Ising square-lattice fragment of six spins with a mode that stretches one bond and shortens another

With Pauli matrices X, Y, Z, and no cut-off on the quanta, whose energy is the unit,
H = h + a†a + gV(a + a†), g = 0.4,
h = 0.25(X₁ + X₂ + X₃ + X₄ + X₅ + X₆) + 0.5(Z₁Z₂ + Z₂Z₃ + Z₃Z₄ + Z₃Z₆ + Z₄Z₅ + Z₅Z₆),
V = −Z₁Z₂ + Z₂Z₃.
Enclose the lowest energy E.

Bounds are rounded outwards (lower ones down, upper ones up). Gaps come from the printed numbers.

h has the lowest level −3.2127. With |A|² = A†A, dropping |a + gV|² leaves h − 0.16V² ≥ −3.318, where
V² = 2 − 2Z₁Z₃.
The bound ignores the commutators
C = [h, V] = 0.5i(Y₁Z₂ + Z₁Y₂ − Y₂Z₃ − Z₂Y₃),
D = [V, C] = −X₁ − X₃ − 2X₂ + 2Z₁X₂Z₃,
C†C = 1 + 0.5(X₁X₂ − Y₁Y₃ − Z₁Z₃ + X₂X₃).

Eigenstates have ⟨[H, Va]⟩ = ⟨(C − V)a − gV²⟩ = 0. Adding cg times this and its adjoint turns the square into |a + g(1 − c)V − gcC|², and leaves h − g²[(1 + c²)V² − c(1 − c)D + c²C†C]. Its lowest level, a lower bound on E for any c, is at least −3.284 at c = 0.15, −3.280 at 0.2, −3.279 at 0.25, −3.282 at 0.3 and −3.298 at 0.4 (near the best of eleven values tried, 20 ms in all). For c = 0.25 the operator is
h − 0.17V² + 0.03D − 0.01C†C = −0.35 + 0.22(X₁ + X₃) + 0.19X₂ + 0.25(X₄ + X₅ + X₆) − 0.005(X₁X₂ − Y₁Y₃ + X₂X₃) + 0.5(Z₁Z₂ + Z₂Z₃ + Z₃Z₄ + Z₃Z₆ + Z₄Z₅ + Z₅Z₆) + 0.345Z₁Z₃ + 0.06Z₁X₂Z₃.

The adiabatic bound works with the coordinate q = (a + a†)/2 instead. The zero-point energy of an oscillator of frequency κ gives a†a ≥ (1 − κ²)q² − (1 − κ)/2, and what is left can be minimized at each q. The lowest level of h + 0.8qV is concave in q, so it lies above its chords, and its slope is at most 1.6 in size. At q = −1, −0.8, …, 1 it is at least −3.767, −3.466, −3.239, −3.205, −3.204, −3.213, −3.233, −3.277, −3.376, −3.564, −3.821. With κ = 0.6 the worst piece is −2.221 − 1.6q + 0.64q² − 0.2, at q ≈ 1.250, so E ≥ −3.421. A finer and wider grid gives −3.416 at κ = 0.6, and a coherent state at q = 0.05 gives E ≤ −3.213.

Ritz gives −3.239 with 1 quantum, −3.2482 with 2 and −3.250871 with 4. From below, E ≥ x if every 64×64 pivot Fₙ = h + n − x − (n + 1)g²VFₙ₊₁⁻¹V is positive, where a completed square shows Fₙ ≥ n/2 for large n. With that and Ritz at 15 quanta, E is in [−3.2509317, −3.2509316] (90 ms). Relative to the shift from h's level (≈ 0.0382) the gaps are 176% (square), 73% (commutator) and 432% (adiabatic).

uncertified means | h | V² | D | C†C
lowest level at c = 0 | −3.10 | 1.34 | 2.28 | 1.20
at c = 0.25 | −3.15 | 1.04 | 1.83 | 1.05
Ritz state, with ⟨a†a⟩ ≈ 0.049 | −3.15 | 0.76 | 1.24 | 0.92

As g varies, with the lower bounds on the left:
g | square | commutator (c) | adiabatic (κ) | E | coherent state
0.1 | −3.216 | −3.215 (0.25) | −3.226 (0.98) | [−3.215, −3.214] | −3.212
0.2 | −3.227 | −3.222 (0.25) | −3.265 (0.92) | [−3.219, −3.218] | −3.212
0.3 | −3.252 | −3.239 (0.25) | −3.316 (0.8) | [−3.229, −3.228] | −3.213
0.4 | −3.318 | −3.279 (0.25) | −3.416 (0.6) | [−3.251, −3.250] | −3.213
0.6 | −3.874 | −3.708 (0.2) | −4.047 (0.15) | [−3.628, −3.627] | −3.589
0.8 | −4.950 | −4.740 (0.1) | −5.159 (0.1) | [−4.689, −4.688] | −4.682